Particular solutions in a convex heptagon

The vertices are A(0, 0), B(5, 0), C(10, 1), D(10, 3), E(9, 6), F(7, 7) and G(2, 8), anticlockwise. Enclose the lowest eigenvalues of the continuum −∇² with hard walls.

Bounds are rounded outwards (lower ones down, upper ones up), and the relative error ε is rounded up.

In polar coordinates about a corner, with θ = 0 on the next side and continuous across the polygon, write [ν] = J_ν(0.574r) sin νθ. If ν is a multiple of 180°/angle, this vanishes on both adjacent sides. The sum u of the terms below solves −∇²u = 0.574²u exactly, and is fitted to be small on the walls. Every fit starts from an accurate finite-element estimate of the level.

corner | angle | terms | r, θ at (5, 3.5) | value there
A | 75.96° | −2.61[2.370] | 6.103, 35.0° | −1.2024
B | 168.69° | 0.27[1.067] − 1.02[2.134] − 0.9[3.201] | 3.500, 78.7° | 0.1730
C | 101.31° | −0.06[1.777] | 5.590, 63.4° | −0.0264
D | 161.57° | 0.17[1.114] + 0.73[2.228] − 0.81[3.342] | 5.025, 65.9° | 0.3626
E | 135° | 0.6[4/3] − 0.11[8/3] | 4.717, 58.6° | 0.2826
F | 164.74° | 0.19[1.093] − 1.25[2.185] + 0.3[3.278] | 4.031, 71.6° | −0.1168
G | 92.73° | 3.14[1.941] | 5.408, 47.7° | 1.5321

side | u at its midpoint, corner by corner | proved bound on its size along the side
AB | −0.001 + 0.128 − 0.148 − 0.261 + 0.283 = 0.001 | 0.023
BC | −0.1548 − 0.1748 + 0.2032 + 0.4213 − 0.2850 = 0.0099 | 0.015
CD | 0.0930 − 0.3086 + 0.0389 + 0.6771 − 0.4880 = 0.0124 | 0.013
DE | 0.2964 − 0.7388 − 0.0063 + 0.3115 + 0.1522 = 0.0150 | 0.018
EF | 0.255 − 0.407 − 0.016 + 0.069 + 0.129 = 0.030 | 0.030
FG | −0.3176 + 0.3191 + 0.0007 − 0.0344 + 0.0434 = 0.0112 | 0.015
GA | 0.376 + 0.009 + 0.169 − 0.114 − 0.433 = 0.007 | 0.025

On the disc of radius 3.4 about (5, 3.5), the angular mean of u is 1.005 J₀(0.574r), whose square integrates to 1.005²π×3.4²(J₀² + J₁²), with J₀ = 0.252 and J₁ = 0.579 at the rim. So ‖u‖ ≥ 3.82. Then ε = (wall maximum)√area/‖u‖ ≤ 0.030√60.5/3.82 ≤ 0.062, and Moler–Payne puts a level between 0.574²/(1 ± ε), in [0.310, 0.352]. It is λ₁, since finite elements prove λ₂ ≥ 0.731. Longer sums, with the wavenumber refitted, give:

terms | relative error ε | lower | upper | time
16 | 0.054 | 0.312 | 0.349 | 0.1 s
24 | 0.011 | 0.3277 | 0.3351 | 0.2 s
32 | 0.0011 | 0.33103 | 0.33177 | 0.2 s
40 | 0.00012 | 0.331355 | 0.331435 | 0.3 s
48 | 5.2×10⁻⁶ | 0.3313932 | 0.3313968 | 0.4 s

With one corner left out and all 32 terms placed at the others, ε is 0.020 without B (ν = 1.067), 0.018 without F (ν = 1.093), 0.013 without E (ν = 4/3), 0.012 without D (ν = 1.114), 0.0019 without C (ν = 1.777), 0.0013 without A (ν = 2.370) and 0.00070 without G (ν = 1.941).

Higher levels are enclosed in the same way, and numbered by finite-element bounds on their neighbours.

level | the one before ≤ | the next ≥ | ε, 48 terms | enclosure
2 | 0.332 | 0.894 | 3.4×10⁻⁵ | 0.737040 to 0.737091
3 | 0.738 | 1.34 | 3.0×10⁻⁵ | 0.902535 to 0.902590
4 | 0.903 | 1.38 | 0.00015 | 1.36136 to 1.36178